A wire network of nine cells at flux 1/4 per square

1 · · · ·
2 2 3 3 4
5 2 3 6 7
8 8 3 9 ·

Equal digits mark the unit squares of one cell, and thin wires follow the cells' outlines. With f = 1/4 flux quanta per square, bound the lowest eigenvalue λ of (−i d/ds − a)², where a is the vector potential along a wire and junctions are Kirchhoff. In a superconductor, λ sets the Little–Parks shift of Tc.

Bounds are rounded outwards (lower ones down, upper ones up). Percentages come from the printed bounds.

From the picture's lower left corner, the junctions are at A(0, 3), B(1, 3), C(2, 3), D(4, 3), E(0, 2), F(4, 2), G(5, 2), H(0, 1), I(1, 1), J(2, 1), K(3, 1), L(4, 1), M(2, 0), N(3, 0). A ring of length P whose flux is δ from an integer costs at least (2πδ/P)². Share out each wire's kinetic energy among rings:

cells enclosed | wires | P | flux | level | share | share×level ≥
1 | AB AB′ | 4 | 1/4 | π²/64 | 1/3 | 0.0514
2 | AB AE BC CJ EI IJ | 8 | 3/4 | π²/256 | 1/6 | 0.0064
4 | DF DG FG | 4 | 1/4 | π²/64 | 1/6 | 0.0257
5 | EH EI HI | 4 | 1/4 | π²/64 | 1/3 | 0.0514
8 | HI HM IJ JM | 6 | 1/2 | π²/36 | 1/6 | 0.0456
9 | KL KN LN | 4 | 1/4 | π²/64 | 1/6 | 0.0257
4, 7 | DF DG FL GL | 6 | 1/2 | π²/36 | 1/6 | 0.0456
6, 7 | FG FK GL KL | 6 | 1/2 | π²/36 | 1/6 | 0.0456
6, 9 | FK FL KN LN | 6 | 1/2 | π²/36 | 1/6 | 0.0456
2, 5, 8 | AB AE BC CJ EH HM JM | 10 | 3/2 | π²/100 | 1/3 | 0.0328
3, 6, 9 | CD CJ DF FL JM LN MN | 10 | 3/2 | π²/100 | 1/3 | 0.0328
2, 3, 5, 8 | AB AE BC CD DF EH FK HM KN MN | 14 | 5/2 | π²/196 | 1/6 | 0.0083
1, 2, 3, 6, 9 | AB′ AE BC CD DF EI FL IJ JM LN MN | 16 | 5/2 | π²/256 | 1/6 | 0.0064
3, 4, 6, 7, 8, 9 | CD CJ DG GL HI HM IJ LN MN | 16 | 5/2 | π²/256 | 1/6 | 0.0064
1, 2, 3, 4, 5, 6, 7, 8 | AB′ AE BC CD DG EH GL HM KL KN MN | 18 | 7/2 | π²/324 | 1/6 | 0.0050

No wire's shares may exceed 1 in all, and each wire collects share×level from every ring through it. The phase θ is for later.

wire | cells beside it | ℓ | θ = 2πf∫x dy | share used | cost per probability
AB | 1, 2 | 1 | 0 | 1 | 0.0514 + 0.0064 + 0.0328 + 0.0083 = 0.0989
AB′ | 1 | 3 | −π/2 | 2/3 | 0.0514 + 0.0064 + 0.0050 = 0.0628
AE | 2 | 1 | 0 | 1 | 0.0064 + 0.0328 + 0.0083 + 0.0064 + 0.0050 = 0.0589
BC | 2 | 1 | 0 | 1 | 0.0064 + 0.0328 + 0.0083 + 0.0064 + 0.0050 = 0.0589
CD | 3 | 2 | 0 | 1 | 0.0328 + 0.0083 + 0.0064 + 0.0064 + 0.0050 = 0.0589
CJ | 2, 3 | 2 | −2π | 1 | 0.0064 + 0.0328 + 0.0328 + 0.0064 = 0.0784
DF | 3, 4 | 1 | −2π | 1 | 0.0257 + 0.0456 + 0.0328 + 0.0083 + 0.0064 = 0.1188
DG | 4 | 2 | −5π/2 | 2/3 | 0.0257 + 0.0456 + 0.0064 + 0.0050 = 0.0827
EH | 5 | 1 | 0 | 1 | 0.0514 + 0.0328 + 0.0083 + 0.0050 = 0.0975
EI | 2, 5 | 2 | −π/2 | 2/3 | 0.0064 + 0.0514 + 0.0064 = 0.0642
FG | 4, 7 | 1 | 0 | 1/3 | 0.0257 + 0.0456 = 0.0713
FK | 3, 6 | 2 | −3π/2 | 1/2 | 0.0456 + 0.0456 + 0.0083 = 0.0995
FL | 6, 7 | 1 | −2π | 5/6 | 0.0456 + 0.0456 + 0.0328 + 0.0064 = 0.1304
GL | 7 | 2 | −5π/2 | 2/3 | 0.0456 + 0.0456 + 0.0064 + 0.0050 = 0.1026
HI | 5, 8 | 1 | 0 | 2/3 | 0.0514 + 0.0456 + 0.0064 = 0.1034
HM | 8 | 3 | 0 | 1 | 0.0456 + 0.0328 + 0.0083 + 0.0064 + 0.0050 = 0.0981
IJ | 2, 8 | 1 | 0 | 2/3 | 0.0064 + 0.0456 + 0.0064 + 0.0064 = 0.0648
JM | 3, 8 | 1 | −π | 1 | 0.0456 + 0.0328 + 0.0328 + 0.0064 = 0.1176
KL | 6, 9 | 1 | 0 | 1/2 | 0.0257 + 0.0456 + 0.0050 = 0.0763
KN | 3, 9 | 1 | −3π/2 | 2/3 | 0.0257 + 0.0456 + 0.0083 + 0.0050 = 0.0846
LN | 9 | 2 | −2π | 1 | 0.0257 + 0.0456 + 0.0328 + 0.0064 + 0.0064 = 0.1169
MN | 3 | 1 | 0 | 1 | 0.0328 + 0.0083 + 0.0064 + 0.0064 + 0.0050 = 0.0589

The cheapest wire bounds the whole, so λ ≥ 0.0589, set by AE, BC, CD and MN. From above, London's trial state has constant modulus. If its phase winds (0, 1, 1, 0, 0, 0, 0, 1, 0) times around the cells, its loop currents 2πj obey Kirchhoff's equations, with lengths as resistances and winding − flux as the source:

4j₁ − j₂ = −1/4
−j₁ + 8j₂ − 2j₃ − 2j₅ − j₈ = 1 − 3/4
−2j₂ + 10j₃ − j₄ − 2j₆ − j₈ − j₉ = 1 − 1
−j₃ + 4j₄ − j₇ = −1/4
−2j₂ + 4j₅ − j₈ = −1/4
−2j₃ + 4j₆ − j₇ − j₉ = −1/4
−j₄ − j₆ + 4j₇ = −1/4
−j₂ − j₃ − j₅ + 6j₈ = 1 − 1/2
−j₃ − j₆ + 4j₉ = −1/4

Thus j ≈ (−0.0590, 0.0140, −0.0388, −0.1030, −0.0373, −0.1394, −0.1231, 0.0730, −0.1071), and Σj×(right side) ≈ 0.1822. Times 4π², over the total length 33, this gives λ ≤ 0.2180. The windings (0, 1, 2, 0, 0, 0, 0, 0, 0) give the next-lowest value, 0.2638.

Solving on each wire gives an exact count. The levels below k² number Σ⌊kℓ/π⌋ plus the negative pivots of the Hermitian matrix with diagonal Σ cot kℓ and off-diagonals −Σexp(iθ)/sin kℓ.

Here every kℓ is below π, so only the pivots count.

k | pivots, A to N | count
0.3912 | 5.27, 3.74, 2.60, 3.66, 3.56, 6.36, 2.62, 3.30, 2.85, 0.892, 5.19, 3.52, 1.81, 0.0046 | 0
0.3913 | 5.27, 3.74, 2.60, 3.66, 3.56, 6.36, 2.62, 3.30, 2.85, 0.886, 5.18, 3.51, 1.80, −0.037 | 1

The count gives 0.153037 ≤ λ ≤ 0.153116. The rings reach 38% of that upper bound, and London's exceeds it by 42%.

The three methods at this and other fields:

flux f | rings' bound, best shares | λ | London's bound | windings
1/12 | 0.0332 | 0.0611 to 0.0612 | 0.0731 | (0, 0, 1, 0, 0, 0, 0, 0, 0)
1/6 | 0.0443 | 0.107 to 0.108 | 0.117 | (0, 1, 1, 0, 0, 0, 0, 0, 0)
1/4 | 0.0606 | 0.153037 to 0.153116 | 0.218 | (0, 1, 1, 0, 0, 0, 0, 1, 0)
1/3 | 0.0348 | 0.177 to 0.178 | 0.294 | (0, 1, 1, 0, 0, 1, 0, 1, 0)
5/12 | 0.0500 | 0.204 to 0.205 | 0.375 | (0, 2, 2, 0, 0, 0, 1, 1, 0)
1/2 | 0.0770 | 0.186 to 0.187 | 0.379 | (0, 2, 2, 0, 0, 0, 1, 1, 1)